Spin conditions in density-matrix bounds: BP, (6e, 7o)

The bond length is set to 1.74 Å. H is the Coulomb Hamiltonian of 6 electrons in the 7 natural orbitals of a CASSCF/cc-pVDZ solution, averaged equally over ³B₁ and ¹B₁, with 7 inner orbitals (5 a₁, 1 b₁, 1 b₂) kept full. This finite model is defined by its integrals in double precision, and its lower bounds say nothing about the continuum.

Orbitals (C2v labels; main atomic weights):
1 (a₁): σ; P 3p 56%, B 2s 36%
2 (b₂): π; P 3p 63%, B 2p 36%
3 (a₁): σ on B; B 2p 56%, B 2s 36%
4 (b₁): π; P 3p 75%, B 2p 24%
5 (b₂): π*; B 2p 63%, P 3p 36%
6 (b₁): π*; B 2p 71%, P 3p 25%
7 (a₁): σ*; P 3p 36%, B 2p 25%, B 2s 20%

The determinant Φ with occupations |2211000⟩ and unpaired spins up lies at −365.2901 hartree. E is H's lowest triplet eigenvalue, in millihartree (mEh) from there, and −E will be called the correlation energy. How much does each way of imposing the spin tighten the lower bound, and can the bounds order the triplet and the singlet of this H?

Energy bounds are rounded outwards (lower ones down, upper ones up). The gaps and percentages that follow come from the printed numbers.

⟨H⟩ is linear in the one- and two-electron density matrices (the moments), so its minimum under conditions that every state obeys is a lower bound, here certified in interval arithmetic. The minimizing moments are called the optimum. With annihilators a, occupations n = a†a and their total N, ⟨B†B⟩ ≥ 0 for any linear combination B of monomials aa (D), a†a† (Q) or a†a (G). For aaa (T1) or a†aa (T2), the three-electron terms cancel in ⟨B†B + BB†⟩ ≥ 0. T2′ is ⟨B†B + CC†⟩ ≥ 0, where C is of type a†aa and B adds single annihilators to it.

Full CI (150 ³B₁ functions) gives a state Ψ with the leading weights |2211000⟩ 0.915, |2011200⟩ 0.020, |2110110⟩ 0.012, |2111100⟩ 0.011, |1111101⟩ 0.0072, |1121100⟩ 0.0049 and occupations 1.957, 1.917, 1.002, 0.978, 0.087, 0.037, 0.023. Another triplet lies only about 1.7 mEh higher, so an optimum may resemble a mixture of states more than Ψ. Ψ proves E ≤ −66.862 and is numerically exact, so a lower bound's gap to that is its own slack. The lowest singlet (¹B₁, led by |2211000⟩ 0.909, |2011200⟩ 0.023) is at most −49.792, the lowest quintet (⁵B₁, led by |2111100⟩ 0.966, |1121100⟩ 0.0058) is at most 60.4 and the lowest septet (⁷A₁, led by |1111110⟩ 0.987, |1101111⟩ 0.013) is at most 288.7.

With only ⟨X(N − 6)⟩ = 0, for X = 1 or a†a, every spin is admitted. ⟨X(S_z − 1)⟩ = 0 admits every S ≥ 1. ⟨S²⟩ = 2 on spin-averaged moments admits mixtures, such as 2/3 singlet and 1/3 quintet (2/3×0 + 1/3×6 = 2). Those trial states give 2/3×(−49.792) + 1/3×60.4 ≈ −13.1, which is above E, so this mixture does no harm. One can also fix ⟨S²⟩ together with any S_z of the triplet. In the top component, S_z = 1, which is Ψ's and has 4 ↑ and 2 ↓ electrons, ⟨S₋S₊⟩ = 2 − 1×2 = 0, so ⟨XS₊⟩ = 0 as well.

Lower bounds on E, with gaps over the correlation energy:
imposed | moments | DQG | DQG+T1 | DQG+T1+T2′ | seconds | ⟨S²⟩ at DQG
no spin | 209 | −98.7 (48%) | −88.9 (33%) | −70.82 (5.9%) | 0.2/0.3/1.4 | 1.92
S², averaged | 209 | −98.5 (47%) | −86.06 (29%) | −70.35 (5.2%) | 0.2/0.3/1.5 | 2.00
S_z = 1 alone | 503 | −79.48 (19%) | −73.26 (9.6%) | −67.706 (1.3%) | 0.6/1.3/6.8 | 2.11
S², S_z = 0 | 503 | −97.7 (46%) | −84.44 (26%) | −70.02 (4.7%) | 0.6/0.9/5.8 | 2.00
S², S_z = 1, S₊ | 503 | −78.42 (17%) | −73.04 (9.2%) | −67.471 (0.91%) | 0.3/0.7/6.4 | 2.00

The top component closes 63% of the averaged DQG gap.

With S_z = 1 alone, the DQG optimum breaks ⟨XS₊⟩ = 0 for X = a†₄↓a₄↑.
term of XS₊ | Ψ | that optimum
a†₁↑a†₄↓a₄↑a₁↓ | 0.000 | 0.001
a†₂↑a†₄↓a₄↑a₂↓ | 0.001 | 0.023
a†₃↑a†₄↓a₄↑a₃↓ | −0.003 | −0.010
n₄↓ − n₄↑n₄↓ | 0.001 | 0.034
a†₄↓a†₅↑a₅↓a₄↑ | 0.001 | 0.003
a†₄↓a†₆↑a₆↓a₄↑ | 0.000 | −0.007
a†₄↓a†₇↑a₇↓a₄↑ | 0.000 | 0.001
sum | 0.000 | 0.045

Even in the top component, the DQG optimum violates T1, for example on orbitals 4 [π] and 6 [π*]. For B = a₆↑a₄↓a₄↑ (braces are anticommutators), {B†, B} = n₄↑n₄↓n₆↑ + (1−n₄↑)(1−n₄↓)(1−n₆↑) = 1 − n₄↑ − n₄↓ − n₆↑ + n₄↑n₄↓ + n₄↑n₆↑ + n₄↓n₆↑ has the mean 0.004 in Ψ, but −0.007 in that optimum. Alone, this inequality gives E ≥ −78.35, closing 0.6% of the gap.

There too, the DQG optimum violates T2, for example on orbitals 2, 4 [π] and 5, 6 [π*]. Take B₁ = a†₄↑a₅↑a₂↓, B₂ = a†₄↑a₂↓a₂↑ and B₃ = a†₆↑a₅↑a₂↓.
rounded mean of | Ψ | DQG
{B₁†, B₁} = n₂↓(1−n₄↑)n₅↑ + (1−n₂↓)n₄↑(1−n₅↑) = n₄↑ − n₂↓n₄↑ + n₂↓n₅↑ − n₄↑n₅↑ | 0.011 | 0.357
{B₂†, B₂} = n₂↑n₂↓(1−n₄↑) + (1−n₂↑)(1−n₂↓)n₄↑ | 0.033 | 0.032
{B₃†, B₃} = n₂↓n₅↑(1−n₆↑) + (1−n₂↓)(1−n₅↑)n₆↑ | 0.020 | 0.019
{B₁†, B₂} = −[n₂↓(1−n₄↑) − (1−n₂↓)n₄↑]a†₅↑a₂↑ = −(n₂↓ − n₄↑)a†₅↑a₂↑ | −0.008 | 0.023
{B₁†, B₃} = −[n₂↓n₅↑ − (1−n₂↓)(1−n₅↑)]a†₆↑a₄↑ = (1 − n₂↓ − n₅↑)a†₆↑a₄↑ | 0.004 | 0.049
{B₂†, B₃} = −[n₂↓ + (1−n₂↓)]a†₂↑a†₆↑a₅↑a₄↑ = −a†₂↑a†₆↑a₅↑a₄↑ | −0.022 | −0.024
For B = B₁ − 3B₂ − 4B₃, the last column gives ⟨B†B + BB†⟩ = 0.357 + 9×0.032 + 16×0.019 − 6×0.023 − 8×0.049 − 24×0.024 = −0.157, against 0.116 in Ψ. Alone, this 3×3 block gives E ≥ −78.27, closing 1.3% of the gap.

With averaged moments, the DQG optimum violates T1, for example on orbitals 4 [π] and 6 [π*]. For B = a₆↑a₄↓a₄↑, {B†, B} = n₄↑n₄↓n₆↑ + (1−n₄↑)(1−n₄↓)(1−n₆↑) = 1 − n₄↑ − n₄↓ − n₆↑ + n₄↑n₄↓ + n₄↑n₆↑ + n₄↓n₆↑ has the mean 0.014 in the averaged Ψ, but −0.025 in that optimum.

The singlet is bounded with averaged moments and ⟨S²⟩ = 0. With the top component's bounds and the two trial energies, that encloses its height above the triplet.
conditions | singlet ≥ | at least | at most
DQG | −78.3 | −78.3 − (−66.862) = −11.438 | −49.792 − (−78.42) = 28.628
DQG+T1 | −68.47 | −68.47 − (−66.862) = −1.608 | −49.792 − (−73.04) = 23.248
DQG+T1+T2′ | −51.743 | −51.743 − (−66.862) = 15.119 | −49.792 − (−67.471) = 17.679
DQG+T1+T2′ proves that the triplet is the lower of the two in these orbitals, and the last rung pins the splitting to a width of 2.560, or 15% of the trial energies' difference.